A donor with 29 nuclei, in a field

An electron spin 1/2 has H = 80 Sᶻ + Σ A S·I (model values, MHz) with 1 × ⁷⁵As (I = 3/2, A = 10), 4 × ²⁹Si (I = 1/2, A = 6) and 24 × ²⁹Si (I = 1/2, A = 4). Bound the lowest energy E at M = Sᶻ + Σ Iᶻ = −10, 0 and 8.

Bounds are rounded outwards (lower ones down, upper ones up), and the pieces' minima and the coefficients in Hψ/ψ are rounded down. Gains and percentages come from the printed bounds.

A star of bonds has no sign problem, so by Perron–Frobenius each group's total spin K is maximal in the lowest state, K = (3/2, 2, 12). Give each a piece A S·K + βSᶻ − μm, with m = Sᶻ + Kᶻ. These sum to H − μM if Σβ = 80 + 2μ, and then E ≥ μM + the sum of their minima. Their lower Breit–Rabi levels are −A/4 − μm − ½√(A²(K+½)² + 2Aβm + β²), or AK/2 ± β/2 − μm in the stretched states m = ±(K+½). With μ = 0, β = (42, 26, 12) gives E ≥ −29.905 − 20.000 − 31.611 = −81.516 at every M.

Barta's bound is E ≥ min Hψ/ψ for any ψ > 0, with the off-diagonal elements made negative. View a group as 2K qubits with n up, and take ψ = Π zⁿ. To the diagonal energy, flip-flops add −Σ|A|z(2K − n)/2 with the electron up, and −Σ|A|n/(2z) with it down.

M = −10. The basis state Sᶻ = −1/2, Kᶻ = (3/2, 1, −12) gives E ≤ −(80 + 10×3/2 + 6×1 − 4×12)/2 = −26.5. With μ = −2.7 the minima are:
  A = 10, β = 11, at m = 0: −2.5 − ½√(20² + 11²) ≥ −13.913
  A = 6, β = 13.6, at m = −3/2: −1.5 − 4.05 − ½√(15² − 244.8 + 13.6²) ≥ −11.976
  A = 4, β = 50, at m = −19/2: −1 − 25.65 − ½√(50² − 3800 + 50²) ≥ −43.971
So E ≥ −13.913 − 11.976 − 43.971 + 27 = −42.86. With z = (1.7, 1, 0.5), Hψ/ψ is at least:
  electron up, Σn = 5: −59 + 13.5n₁ + 6n₂ + 3n₃, least at (0, 0, 5): −44
  electron down, Σn = 6: −2.5 − 7.942n₁ − 6n₂ − 6n₃, least at (3, 3, 0): −44.326
So E ≥ −44.326 by Barta. Diagonalizing 36 states certifies [−37.4177, −37.4176], with ⟨Kᶻ⟩ ≈ (0.05, −0.86, −8.92).

M = 0. The basis state Sᶻ = −1/2, Kᶻ = (3/2, 2, −3) gives E ≤ −(80 + 10×3/2 + 6×2 − 4×3)/2 = −47.5. With μ = −1.6 the minima are:
  A = 10, β = 8, at m = 1: −2.5 + 1.6 − ½√(20² + 160 + 8²) ≥ −13.390
  A = 6, β = 12, at m = 1/2: −1.5 + 0.8 − ½√(15² + 72 + 12²) ≥ −11.200
  A = 4, β = 56.8, at m = −3/2: −1 − 2.4 − ½√(50² − 681.6 + 56.8²) ≥ −38.913
So E ≥ −13.390 − 11.200 − 38.913 = −63.503. With z = (2.2, 2.2, 2.2), Hψ/ψ is at least:
  electron up, Σn = 15: −162.5 + 16n₁ + 9.6n₂ + 6.4n₃, least at (0, 0, 15): −66.5
  electron down, Σn = 16: −2.5 − 7.273n₁ − 4.364n₂ − 2.91n₃, least at (3, 4, 9): −67.965
So E ≥ −67.965 by Barta. Diagonalizing 40 states certifies [−58.3329, −58.3328], with ⟨Kᶻ⟩ ≈ (0.88, 0.69, −1.19).

M = 8. The basis state Sᶻ = −1/2, Kᶻ = (3/2, 2, 5) gives E ≤ −(80 + 10×3/2 + 6×2 + 4×5)/2 = −63.5. With μ = −1.2 the minima are:
  A = 10, β = 17, at m = 1: −2.5 + 1.2 − ½√(20² + 340 + 17²) ≥ −17.340
  A = 6, β = 10, at m = 3/2: −1.5 + 1.8 − ½√(15² + 180 + 10²) ≥ −10.937
  A = 4, β = 50.6, at m = 11/2: −1 + 6.6 − ½√(50² + 2226.4 + 50.6²) ≥ −37.082
So E ≥ −17.340 − 10.937 − 37.082 − 9.6 = −74.959. With z = (3.3, 4.8, 7.8), Hψ/ψ is at least:
  electron up, Σn = 23: −479 + 21.5n₁ + 17.4n₂ + 17.6n₃, least at (0, 4, 19): −75
  electron down, Σn = 24: −2.5 − 6.516n₁ − 3.625n₂ − 2.257n₃, least at (3, 4, 17): −74.917
So E ≥ −75 by Barta. Diagonalizing 40 states certifies [−70.1473, −70.1472], with ⟨Kᶻ⟩ ≈ (1.25, 1.47, 5.72).

Each bound's distance from the upper end of E's enclosure, relative to that end's gain below the basis state. The last two bounds optimize a log ψ that is quadratic in the n's:
M | gain | pieces | Barta | quadratic, lower | quadratic, upper
−10 | 10.9176 | 50% | 63% | −37.58 (1.5%) | −37.4163 (0.012%)
0 | 10.8328 | 48% | 89% | −58.77 (4.0%) | −58.3303 (0.023%)
8 | 6.6472 | 72% | 73% | −70.62 (7.1%) | −70.1445 (0.041%)